Two-electron density-matrix bounds for difluorodiazirine (CF₂N₂), (10e, 10o)

The model geometry is C2v, with these bond lengths in Å: each C–F 1.33; each C–N 1.41; N1–N2 1.24. Angle: F1–C–N1 121°. Dihedral: F1–C–N1–N2 about 107°. H is the Coulomb Hamiltonian of 10 electrons in the 10 natural orbitals of a ¹A₁ CASSCF/cc-pVDZ solution, with 14 inner orbitals (7 a₁, 1 a₂, 3 b₁, 3 b₂) kept full. This finite model is defined by its integrals in double precision, and its lower bounds say nothing about the continuum.

Orbitals (C2v labels; main atomic weights):
1 (a₁): σ(C–F, C–N); F 2p 51%, C 2s 33%
2 (b₂): σ(C–F); F 2p 71%, C 2p 27%
3 (a₁): σ(C–N); N 2p 52%, C 2p 26%
4 (b₁): σ(C–N); N 2p 53%, C 2p 44%
5 (b₂): mixed; N 2p 93%
6 (a₂): mixed; N 2p 99%
7 (b₁): σ*(C–N); N 2p 45%, C 2p 44%
8 (a₁): σ*(C–F, C–N); C 2s 58%, F 2p 16%
9 (b₂): σ*(C–F); C 2p 57%, F 2p 21%, non-valence 10%
10 (a₁): σ*(C–F, C–N); C 2p 53%, N 2p 13%, non-valence 12%

The determinant Φ with occupations |2222200000⟩ lies at −345.5650 hartree. E is H's lowest singlet eigenvalue, in millihartree (mEh) from there, and −E will be called the correlation energy. How closely does each positivity condition bound E, and what does it forbid?

Energy bounds are rounded outwards (lower ones down, upper ones up). The gaps and percentages that follow come from the printed numbers, and are rounded down where marked ≥.

⟨H⟩ is linear in the one- and two-electron density matrices (the moments), so its minimum under conditions that every state obeys is a lower bound, here certified in interval arithmetic. The minimizing moments are called the optimum. With annihilators a, occupations n = a†a and their total N, ⟨B†B⟩ ≥ 0 for any linear combination B of monomials aa (D), a†a† (Q) or a†a (G). For aaa (T1) or a†aa (T2), the three-electron terms cancel in ⟨B†B + BB†⟩ ≥ 0. The moments are spin-invariant, and obey the sum rules ⟨X(N − 10)⟩ = ⟨XS_z⟩ = 0 for X = 1 or a†a. So the 10 electrons form 15 singlet and 30 triplet pairs, as do the 10 holes. The 737 distinct moments fill blocks of these sizes.
operators | A₁ | A₂ | B₁ | B₂
D, Q, spin 0 | 20 | 10 | 11 | 14
D, Q, spin 1 | 10 | 10 | 11 | 14
G, spin 0 | 30 | 20 | 22 | 28
G, spin 1 | 30 | 20 | 22 | 28
T1, spin 1/2 | 88 | 77 | 78 | 87
T1, spin 3/2 | 26 | 34 | 30 | 30
T2, spin 1/2 | 268 | 232 | 236 | 264
T2, spin 3/2 | 114 | 111 | 108 | 117

H couples Φ by V = 177 mEh to a function with occupations |2222020000⟩ that lies Δ = 783 above it, so those two alone reach about Δ/2 − √(V² + Δ²/4) = −38. Full CI (4,960 ¹A₁ functions) gives a state Ψ with the leading weights |2222200000⟩ 0.905, |2222020000⟩ 0.034, |2220202000⟩ 0.0095, |1122200110⟩ 0.0049, |2212111000⟩ 0.0047, |2211201100⟩ 0.0041 and occupations 1.981, 1.976, 1.973, 1.957, 1.916, 0.082, 0.042, 0.033, 0.021, 0.019. Ψ proves E ≤ −160.044 and is numerically exact, so a lower bound's gap to that is its own slack. Among cheaper upper bounds, CISD (100 functions) gives −149.0, CISDT (526 functions) gives −150.3 and CISDTQ (1,703 functions) gives −159.71.

In the ladder, Pauli caps each spin orbital at one electron. An eigenvalue is the least value of a condition's mean square over B with coefficients of norm 1, and the last column has those below −10⁻⁵ of the next two conditions, at each optimum.
conditions | E ≥ | gap | gap over −E | seconds | eigenvalues
D | −6296 | 6135.956 | 3834% | 0.4 | Q −3.7, G −19
D+Pauli | −4705 | 4544.956 | 2840% | 0.4 | Q −1.0, G −7.2
DQ | −1109 | 948.956 | 593% | 0.5 | G −2.8, T1 −0.48
DG | −191.0 | 30.956 | 19% | 0.7 | Q −0.049, T1 −0.045
DQG | −186.4 | 26.356 | 16% | 0.7 | T1 −0.011, T2 −0.018
DQG+T1 | −169.47 | 9.426 | 5.9% | 1.9 | T2 −0.0078
DQG+T2 | −160.921 | 0.877 | 0.55% | 12 | T1 −0.00002
DQG+T1+T2 | −160.921 | 0.877 | 0.55% | 14 | –

D alone lets orbital 1 [σ(C–F, C–N)] hold 4.59 electrons, and Pauli closes 26% of the D gap.

The D+Pauli optimum violates Q, for example on orbital 5 [mixed]. For B = a†₅↑a†₅↓, B†B = (1−n₅↑)(1−n₅↓) = 1 − n₅↑ − n₅↓ + n₅↑n₅↓ has the mean 0.036 in Ψ, but −0.978 in that optimum. In all, Q closes 79% of the D+Pauli gap. Imposing this inequality alone gives E ≥ −4532, or 4.8% of the gain from Q.

The DQ optimum violates G, for example on orbitals 4 [σ(C–N)], 5 [mixed], 7 [σ*(C–N)] and 9 [σ*(C–F)]. Take B₁ = a†₄↑a₉↑ and B₂ = a†₅↑a₇↑.
rounded mean of | Ψ | DQ
B₁†B₁ = (1−n₄↑)n₉↑ = n₉↑ − n₄↑n₉↑ | 0.001 | 0.235
B₂†B₂ = (1−n₅↑)n₇↑ = n₇↑ − n₅↑n₇↑ | 0.002 | 0.227
B₁†B₂ = a†₉↑a₄↑a†₅↑a₇↑ = −a†₅↑a†₉↑a₇↑a₄↑ | 0.000 | −0.614
In the last column the cross term's size exceeds the Cauchy–Schwarz limit √(0.235×0.227) = 0.231. For B = B₁ + B₂, ⟨B†B⟩ = 0.235 + 0.227 − 2×0.614 = −0.766, against 0.003 in Ψ. In all, G closes 97% of the DQ gap. Imposing this 2×2 block alone gives E ≥ −1106, or 0.3% of the gain from G. All of G on these 4 orbitals gives E ≥ −1089, or 2.2% of that gain.

The DG optimum violates Q, for example on orbitals 4 [σ(C–N)] and 5, 6 [mixed]. Take B₁ = a†₆↑a†₆↓, B₂ = a†₅↑a†₅↓ and B₃ = a†₄↑a†₄↓.
rounded mean of | Ψ | DG
B₁†B₁ = (1−n₆↑)(1−n₆↓) = 1 − n₆↑ − n₆↓ + n₆↑n₆↓ | 0.954 | 0.947
B₂†B₂ = (1−n₅↑)(1−n₅↓) = 1 − n₅↑ − n₅↓ + n₅↑n₅↓ | 0.036 | 0.036
B₃†B₃ = (1−n₄↑)(1−n₄↓) = 1 − n₄↑ − n₄↓ + n₄↑n₄↓ | 0.012 | 0.009
B₁†B₂ = a₆↓a₆↑a†₅↑a†₅↓ = a†₅↑a†₅↓a₆↓a₆↑ | −0.185 | −0.190
B₁†B₃ = a₆↓a₆↑a†₄↑a†₄↓ = a†₄↑a†₄↓a₆↓a₆↑ | −0.013 | −0.064
B₂†B₃ = a₅↓a₅↑a†₄↑a†₄↓ = a†₄↑a†₄↓a₅↓a₅↑ | 0.003 | −0.009
For B = B₁ + 3B₂ + 3B₃, the last column gives ⟨B†B⟩ = 0.947 + 9×0.036 + 9×0.009 − 6×0.190 − 6×0.064 − 18×0.009 = −0.334, against 0.252 in Ψ. In all, Q closes 15% of the DG gap. Imposing this 3×3 block alone gives E ≥ −190.6, or 8.7% of the gain from Q. All of Q on these 3 orbitals gives E ≥ −190.6, or 8.7% of that gain.

The DQG optimum violates T1, for example on orbitals 2 [σ(C–F)], 5 [mixed] and 9 [σ*(C–F)]. For B = a₉↑a₅↑a₂↑ (braces are anticommutators), {B†, B} = n₂↑n₅↑n₉↑ + (1−n₂↑)(1−n₅↑)(1−n₉↑) = 1 − n₂↑ − n₅↑ − n₉↑ + n₂↑n₅↑ + n₂↑n₉↑ + n₅↑n₉↑ has the mean 0.003 in Ψ, but −0.003 in that optimum. In all, T1 closes 64% of the DQG gap. Imposing this inequality alone gains next to nothing. All of T1 on these 3 orbitals gains next to nothing.

The DQG optimum violates T2, for example on orbitals 5, 6 [mixed] and 9 [σ*(C–F)]. Take B₁ = a†₉↓a₅↓a₅↑ and B₂ = a†₉↓a₆↓a₆↑.
rounded mean of | Ψ | DQG
{B₁†, B₁} = n₅↑n₅↓(1−n₉↓) + (1−n₅↑)(1−n₅↓)n₉↓ = n₉↓ + n₅↑n₅↓ − n₅↑n₉↓ − n₅↓n₉↓ | 0.943 | 0.954
{B₂†, B₂} = n₆↑n₆↓(1−n₉↓) + (1−n₆↑)(1−n₆↓)n₉↓ | 0.046 | 0.033
{B₁†, B₂} = [(1−n₉↓) + n₉↓]a†₅↑a†₅↓a₆↓a₆↑ = a†₅↑a†₅↓a₆↓a₆↑ | −0.185 | −0.188
In the last column the cross term's size exceeds the Cauchy–Schwarz limit √(0.954×0.033) = 0.177. For B = B₁ + 5B₂, ⟨B†B + BB†⟩ = 0.954 + 25×0.033 − 10×0.188 = −0.101, against 0.243 in Ψ. In all, T2 closes 97% of the DQG gap. Imposing this 2×2 block alone gains next to nothing. All of T2 on these 3 orbitals gives E ≥ −186.2, or 0.8% of the gain from T2.

The DQG+T1 optimum violates T2, for example on orbitals 3, 4 [σ(C–N)], 5, 6 [mixed], 7 [σ*(C–N)] and 8, 10 [σ*(C–F, C–N)]. Take B₁ = a†₄↓a₈↑a₅↑, B₂ = a†₃↓a₇↑a₅↑, B₃ = a†₄↓a₁₀↑a₅↑ and B₄ = a†₅↓a₆↑a₅↑.
rounded mean of | Ψ | DQG+T1
{B₁†, B₁} = (1−n₄↓)n₅↑n₈↑ + n₄↓(1−n₅↑)(1−n₈↑) = n₄↓ − n₄↓n₅↑ − n₄↓n₈↑ + n₅↑n₈↑ | 0.042223 | 0.041883
{B₂†, B₂} = (1−n₃↓)n₅↑n₇↑ + n₃↓(1−n₅↑)(1−n₇↑) | 0.041316 | 0.040498
{B₃†, B₃} = (1−n₄↓)n₅↑n₁₀↑ + n₄↓(1−n₅↑)(1−n₁₀↑) | 0.040384 | 0.039275
{B₄†, B₄} = n₅↑(1−n₅↓)n₆↑ + (1−n₅↑)n₅↓(1−n₆↑) | 0.001956 | 0.001435
{B₁†, B₂} = −[n₅↑ + (1−n₅↑)]a†₃↓a†₈↑a₇↑a₄↓ = −a†₃↓a†₈↑a₇↑a₄↓ | −0.003172 | −0.002625
{B₁†, B₃} = [(1−n₄↓)n₅↑ − n₄↓(1−n₅↑)]a†₈↑a₁₀↑ = −(n₄↓ − n₅↑)a†₈↑a₁₀↑ | 0.001819 | 0.002954
{B₁†, B₄} = −[n₅↑ + (1−n₅↑)]a†₅↓a†₈↑a₆↑a₄↓ = −a†₅↓a†₈↑a₆↑a₄↓ | −0.003272 | −0.004174
{B₂†, B₃} = −[n₅↑ + (1−n₅↑)]a†₄↓a†₇↑a₁₀↑a₃↓ = −a†₄↓a†₇↑a₁₀↑a₃↓ | −0.001947 | −0.001350
{B₂†, B₄} = −[n₅↑ + (1−n₅↑)]a†₅↓a†₇↑a₆↑a₃↓ = −a†₅↓a†₇↑a₆↑a₃↓ | 0.003236 | 0.005311
{B₃†, B₄} = −[n₅↑ + (1−n₅↑)]a†₅↓a†₁₀↑a₆↑a₄↓ = −a†₅↓a†₁₀↑a₆↑a₄↓ | −0.002201 | −0.004363
For B = 4B₁ − 6B₂ + 5B₃ + 47B₄, the last column gives ⟨B†B + BB†⟩ = 16×0.041883 + 36×0.040498 + 25×0.039275 + 2209×0.001435 + 48×0.002625 + 40×0.002954 − 376×0.004174 + 60×0.001350 − 564×0.005311 − 470×0.004363 = −0.010432, against 3.745338 in Ψ. In all, T2 closes 91% of the DQG+T1 gap. Imposing this 4×4 block alone gains next to nothing. All of T2 on these 7 orbitals gives E ≥ −168.80, or 7.8% of the gain from T2.

The optima's moments, here and above, are uncertified. In this selection, n with no arrow counts both spins, and S is an orbital's spin.
rounded mean of | Ψ | DQG+T1+T2 | DQG+T1 | DQG | DQ
n₁ | 1.981 | 1.980 | 1.979 | 1.972 | 1.323
n₂ | 1.976 | 1.976 | 1.974 | 1.973 | 1.327
n₃ | 1.973 | 1.973 | 1.970 | 1.970 | 1.260
n₄ | 1.957 | 1.956 | 1.946 | 1.945 | 1.209
n₅ | 1.916 | 1.915 | 1.913 | 1.910 | 1.049
n₆ | 0.082 | 0.083 | 0.093 | 0.091 | 0.987
n₇ | 0.042 | 0.043 | 0.045 | 0.052 | 0.762
n₈ | 0.033 | 0.034 | 0.038 | 0.037 | 0.771
n₉ | 0.021 | 0.021 | 0.022 | 0.025 | 0.652
n₁₀ | 0.019 | 0.019 | 0.021 | 0.024 | 0.660
a†₆↑a†₆↓a₅↓a₅↑ | −0.185 | −0.185 | −0.189 | −0.188 | −0.004
a†₇↑a†₇↓a₄↓a₄↑ | −0.100 | −0.101 | −0.103 | −0.109 | −0.274
a†₉↑a†₉↓a₂↓a₂↑ | −0.053 | −0.054 | −0.058 | −0.066 | −0.101
S₅·S₆ | −0.006 | −0.006 | −0.006 | −0.008 | −0.017
S₇·S₈ | −0.005 | −0.005 | −0.004 | −0.004 | −0.064

So −160.921 ≤ E ≤ −160.044. CISD provably holds at least 149.0/186.4 ≥ 79.9% of the correlation energy by DQG, and 149.0/160.921 ≥ 92.5% by DQG+T1+T2.